Weighted cluster bounds for the Kondo–Heisenberg model on the honeycomb lattice at n = 7/8

Spin-½ electrons move on an infinite two-dimensional lattice with sites A and B in each cell. Each site i also has a localized spin ½, labelled i′. Each cell's bonds, with the far end's cell offset in brackets, are A–B, B–A(1,0), B–A(0,1). Each site has three bonds.

  H = Σ_bonds [−t T_ij + J′ S_i′·S_j′] + Σ_sites J_K S_i·S_i′,

with T_ij = Σ_σ (c†_iσ c_jσ + h.c.), n_i = n_i↑ + n_i↓ and S_i the spin at i. Here t = 1, J′ = 0.5 and J_K = 3. There are n = 7/8 electrons per site, or 7/4 per cell, and e is the ground-state energy per site. How well do clusters of 2 to 6 sites bound e from below?

Bounds are rounded outwards (lower ones down, upper ones up), and levels are rounded down unless marked “about”. Unless stated otherwise, gaps and percentages come from the printed numbers.

Single bonds. Sharing each site's terms equally among its bonds writes H as a sum of two-site operators h.
  3 per cell: h = −T_12 + 0.5 S_1′·S_2′ + (S_1·S_1′ + S_2·S_2′). With N = 0 to 4 electrons the lowest levels are −0.375, −0.375 − 0.25√19 ≥ −1.4648, −2.6037, −0.375 − 0.25√19 ≥ −1.4648 and −0.375.
A bond holds N = 7/4 on average, and the cheapest mixture has N = 0 and 2, with weights 1/8 and 7/8, so e ≥ 3/2 × [1/8 × (−0.375) + 7/8 × (−2.6037)] ≥ −3.4877.

Upper bounds come from trial states. Uncorrelated sites, filled at random so as to minimize just the on-site terms, have energy −1.96875. A Fermi sea among frozen local spins (hardly any net spin) gives e ≤ −1.8483. Separate strips holding 5/6 of the bonds, in matrix-product states of bond dimension 120, give e ≤ −2.3925. A gap is the distance from a lower bound to −2.3925, relative to the energy −1.96875 + 2.3925 ≈ 0.4238 gained over the uncorrelated sites.

Anderson's clusters. Averaging a ground state over the lattice's symmetries keeps its energy and gives equivalent terms equal means. All sites are equivalent. So if a cluster operator h has the same total coefficient, for each type of term, as one cell of H − μ Σ n_i, then 2e − 1.75μ = ⟨h⟩, which is at least the lowest level λ of h over all sectors of particle number and Sᶻ. Each bound has its own best μ, and a cluster's means refer to a mixture of the lowest states of h with the right density. The table gives the lower bound on e when each total is shared equally, and when the shares are optimized. Sites are named by position, so B10 is site B of cell (1,0).
row | sites | shape | bonds | largest sector | equal weights | optimized | gap | seconds
(a) | A00 B00 A01 | path | 2 | 56 | −3.1086 | −3.0016 | 144% | <0.1
(b) | A00 B00 A01 A10 | star | 3 | 346 | −2.9131 | −2.7012 | 73% | 0.2
(c) | A01 B01 A10 B10 A11 | path | 4 | 2252 | −2.9217 | −2.8446 | 107% | 1
(d) | A00 B00 A01 B01 A10 | tree | 4 | 2252 | −2.8804 | −2.6891 | 70% | 2
(e) | B00 A01 B01 A10 B10 A11 | 6-ring | 6 | 15184 | −2.7257 | −2.7257 | 79% | 28
(f) | A01 B01 A02 B10 A11 B11 | tree | 5 | 15184 | −2.8356 | −2.6520 | 61% | 48
With equal weights (c) loses to some smaller cluster. Optimized, (b) with 4 sites beats every equal-weight row. At equal size, optimized (f) beats (e) despite having fewer bonds.

Number the sites as listed, from 1. Row (a) has bonds 12 23. Its optimized weights, at μ = −0.91, round to
  h = −3(T_12 + T_23)/2 + 0.93(S_1·S_1′ + S_3·S_3′)/2 + 5.07 S_2·S_2′ + 1.5(S_1′·S_2′ + S_2′·S_3′)/2 + 0.55(n_1 + n_3)/2 + 1.27 n_2.
With 0, 1, 2, … electrons the lowest levels are about −0.75, −3.75, −4.410, −4.411, −3.85, −2.30, 2.89. The proved minimum gives e ≥ [−4.4110 − 0.91 × 1.75]/2 ≥ −3.0018. A separate certificate, not shown, has less rounded coefficients, and its own minimum over all particle numbers gives −3.0016.

Row (b) has bonds 12 23 24. Its optimized weights, at μ = −0.86, round to
  h = −3(T_12 + T_23 + T_24)/3 + 0.74(S_1·S_1′ + S_3·S_3′ + S_4·S_4′)/3 + 5.26 S_2·S_2′ + 1.5(S_1′·S_2′ + S_2′·S_3′ + S_2′·S_4′)/3 + 0.43(n_1 + n_3 + n_4)/3 + 1.29 n_2.
The levels are about −0.63, −3.55, −3.894, −3.889, −3.898, −3.60, −3.31, −2.38, 2.81. The proved minimum gives e ≥ [−3.8984 − 0.86 × 1.75]/2 = −2.7017. A separate certificate with less rounded coefficients gives −2.7012.

Row (d) has bonds 12 23 25 34. In its certificate, at μ = −1.01, h is the sum over rows of the coefficient times the average of the operators.
operators | equal share | mean at equal shares (uncertified) | optimized coefficient, rounded
T_ij, total −3:
  T_12, T_25 | 1/2 | 0.93 | −1.81
  T_23 | 1/4 | 0.89 | −1.05
  T_34 | 1/4 | 1.14 | −0.14
S_i·S_i′, total 6:
  S_1·S_1′, S_5·S_5′ | 2/5 | −0.54 | 0.4
  S_2·S_2′ | 1/5 | −0.23 | 4.73
  S_3·S_3′ | 1/5 | −0.34 | 0.65
  S_4·S_4′ | 1/5 | −0.42 | 0.22
S_i′·S_j′, total 1.5:
  S_1′·S_2′, S_2′·S_5′ | 1/2 | −0.16 | 0.79
  S_2′·S_3′ | 1/4 | −0.39 | 0.55
  S_3′·S_4′ | 1/4 | −0.28 | 0.16
n_i, total 2.02:
  n_1, n_5 | 2/5 | 0.89 | 0.23
  n_2 | 1/5 | 0.87 | 1.24
  n_3 | 1/5 | 0.92 | 0.41
  n_4 | 1/5 | 0.82 | 0.14
The levels are about −0.64, −3.29, −3.604, −3.608, −3.607, −3.613, −3.37, −3.05, −2.58, −1.44, 3.40. The proved minimum gives e ≥ [−3.6128 − 1.01 × 1.75]/2 ≥ −2.6902. A separate certificate with less rounded coefficients gives −2.6891. Equal weights let ⟨S_2·S_2′⟩ exceed ⟨S_1·S_1′⟩ by 0.31, and the optimum brings both to about −0.47.

Reweighting (d) gains 0.1913, or 39% of its gap at equal weights. By the unrounded bounds of separate runs, reweighting only S_i·S_i′ with S_i′·S_j′ gives 39% of that gain, only T_ij gives 4% and only n_i gives 1%. Reweighting all but S_i·S_i′ with S_i′·S_j′ gives 5%, all but T_ij gives 60% and all but n_i gives 80%.

The gap 0.2966 of (d) splits among the terms of H by the difference of their uncertified means:
term | coefficient per site | mean in the bound | in the best trial state | part of the gap
T_ij | −1.5 | 0.7381 | 0.4790 | 0.389
S_i·S_i′ | 3 | −0.4705 | −0.5387 | −0.205
S_i′·S_j′ | 0.75 | −0.2270 | −0.0770 | 0.113

Result: −2.6520 ≤ e ≤ −2.3925, a gap of 61%. The lower bound comes from row (f), by a separate certificate that is not shown.